Euler–Rayleigh sums for a confined well in three dimensions

(a) A particle in three dimensions is kept in r < 1, with ∂ψ/∂n = −2ψ at r = 1. It has H = p² − λv, with ħ = 1 and v = r. Enclose the coupling λ₁ above which it has a negative level. Also bound the next such coupling λ₂ with the same symmetry.
(b) Enclose the coupling λ₁ above which it has a negative level with angular momentum ℓ = 1. The rest is as in (a).
(c) Enclose the coupling λ₁ above which it has a negative level with angular momentum ℓ = 2. The rest is as in (a).

Bounds are rounded outwards (lower ones down, upper ones up). Gaps and percentages come from the rounded numbers as printed.

(a) The lowest state f is radial. Here ∇²f = f″ + 2f′/r, with weight r². The wall sets f′(1) = −2f(1). The regular solution of −∇²f = λvf is Σ(−λ)ᵏfₖ, with f₀ = 1, and each rⁿ in vfₖ puts rⁿ⁺²/((n + 2)(n + 3)) into fₖ₊₁. With cₖ = fₖ(1) + fₖ′(1)/2, Σ(−λ)ᵏcₖ is entire of order ½ and equals Π(1 − λ/λⱼ). Newton's identities give sₖ = Σλⱼ⁻ᵏ, and sₖ^(−1/k) < λ₁ < sₖ₋₁/sₖ.

Order 1:
  f₁ = r³/12
  c₁ = 5/24
  s₁ = c₁ = 5/24
so λ₁ ≥ 4.8.

Order 2:
  f₂ = r⁶/504
  c₂ = 1/126
  s₂ = c₁s₁ − 2c₂ = 25/576 − 1/63 = 37/1344
so λ₁ ≥ 6.026 and λ₁ ≤ 7.568.

Order 3:
  f₃ = r⁹/45360
  c₃ = 11/90720
  s₃ = c₁s₂ − c₂s₁ + 3c₃ = 185/32256 − 5/3024 + 11/30240 = 239/53760
so λ₁ ≥ 6.0816 and λ₁ ≤ 6.1925.

Order 4:
  f₄ = r¹²/7076160
  c₄ = 1/1010880
  s₄ = c₁s₃ − c₂s₂ + c₃s₁ − 4c₄ = 239/258048 − 37/169344 + 11/435456 − 1/252720 = 28531/39137280
so λ₁ ≥ 6.08581 and λ₁ ≤ 6.09835.

So 6.08581 ≤ λ₁ ≤ 6.09835, a gap of 0.21% of λ₁ itself. Numerically (uncertified) λ₁ ≈ 6.086242. On the same scale the lower bounds 4.80000, 6.02600, 6.08160 and 6.08581 miss it by 21%, 0.99%, 0.076% and 0.0071%, and the upper bounds 7.56800, 6.19250 and 6.09835 by 24%, 1.7% and 0.20%.

Removing the first term from s₂, which works best, gives λ₂ ≥ (37/1344 − 1/6.09835²)^(−1/2) ≥ 39.5, against about 47.1 (uncertified).

(b) Writing ψ = rYf(r), with Y a spherical harmonic, makes f a radial function in 5 dimensions, with ∇²f = f″ + 4f′/r and weight r⁴. The wall sets f′(1) = −3f(1). The regular solution of −∇²f = λvf is Σ(−λ)ᵏfₖ, with f₀ = 1, and each rⁿ in vfₖ puts rⁿ⁺²/((n + 2)(n + 5)) into fₖ₊₁. With cₖ = fₖ(1) + fₖ′(1)/3, Σ(−λ)ᵏcₖ is entire of order ½ and equals Π(1 − λ/λⱼ).

Order 1:
  f₁ = r³/18
  c₁ = 1/9
  s₁ = c₁ = 1/9
so λ₁ ≥ 9.

Order 2:
  f₂ = r⁶/972
  c₂ = 1/324
  s₂ = c₁s₁ − 2c₂ = 1/81 − 1/162 = 1/162
so λ₁ ≥ 12.72 and λ₁ ≤ 18.

Order 3:
  f₃ = r⁹/104976
  c₃ = 1/26244
  s₃ = c₁s₂ − c₂s₁ + 3c₃ = 1/1458 − 1/2916 + 1/8748 = 1/2187
so λ₁ ≥ 12.98 and λ₁ ≤ 13.5.

Order 4:
  f₄ = r¹²/18895680
  c₄ = 1/3779136
  s₄ = c₁s₃ − c₂s₂ + c₃s₁ − 4c₄ = 1/19683 − 1/52488 + 1/236196 − 1/944784 = 11/314928
so λ₁ ≥ 13.0078 and λ₁ ≤ 13.091.

Order 5:
  f₅ = r¹⁵/5101833600
  c₅ = 1/850305600
  s₅ = c₁s₄ − c₂s₃ + c₃s₂ − c₄s₁ + 5c₅ = 11/2834352 − 1/708588 + 1/4251528 − 1/34012224 + 1/170061120 = 19/7085880
so λ₁ ≥ 13.01152 and λ₁ ≤ 13.02632.

So 13.01152 ≤ λ₁ ≤ 13.02632, a gap of 0.11% of λ₁ itself. Numerically (uncertified) λ₁ ≈ 13.012168. On the same scale the lower bounds 9.00000, 12.72000, 12.98000, 13.00780 and 13.01152 miss it by 31%, 2.2%, 0.25%, 0.034% and 0.0050%, and the upper bounds 18.00000, 13.50000, 13.09100 and 13.02632 by 38%, 3.7%, 0.61% and 0.11%.

Removing the first term from s₂, which works best, gives λ₂ ≥ (1/162 − 1/13.02632²)^(−1/2) ≥ 59.8, against about 68.6 (uncertified).

(c) Writing ψ = r²Yf(r), with Y a spherical harmonic, makes f a radial function in 7 dimensions, with ∇²f = f″ + 6f′/r and weight r⁶. The wall sets f′(1) = −4f(1). The regular solution of −∇²f = λvf is Σ(−λ)ᵏfₖ, with f₀ = 1, and each rⁿ in vfₖ puts rⁿ⁺²/((n + 2)(n + 7)) into fₖ₊₁. With cₖ = fₖ(1) + fₖ′(1)/4, Σ(−λ)ᵏcₖ is entire of order ½ and equals Π(1 − λ/λⱼ).

Order 1:
  f₁ = r³/24
  c₁ = 7/96
  s₁ = c₁ = 7/96
so λ₁ ≥ 13.71.

Order 2:
  f₂ = r⁶/1584
  c₂ = 5/3168
  s₂ = c₁s₁ − 2c₂ = 49/9216 − 5/1584 = 73/33792
so λ₁ ≥ 21.51 and λ₁ ≤ 33.76.

Order 3:
  f₃ = r⁹/199584
  c₃ = 13/798336
  s₃ = c₁s₂ − c₂s₁ + 3c₃ = 511/3244032 − 35/304128 + 13/266112 = 691/7569408
so λ₁ ≥ 22.2 and λ₁ ≤ 23.67.

So 22.20 ≤ λ₁ ≤ 23.67, a gap of 6.6% of λ₁ itself. Numerically (uncertified) λ₁ ≈ 22.323. On the same scale the lower bounds 13.71, 21.51 and 22.20 miss it by 39%, 3.6% and 0.55%, and the upper bounds 33.76 and 23.67 by 51% and 6.0%.

Removing the first term from s₂, which works best, gives λ₂ ≥ (73/33792 − 1/23.67²)^(−1/2) ≥ 51.6, against about 92.9 (uncertified).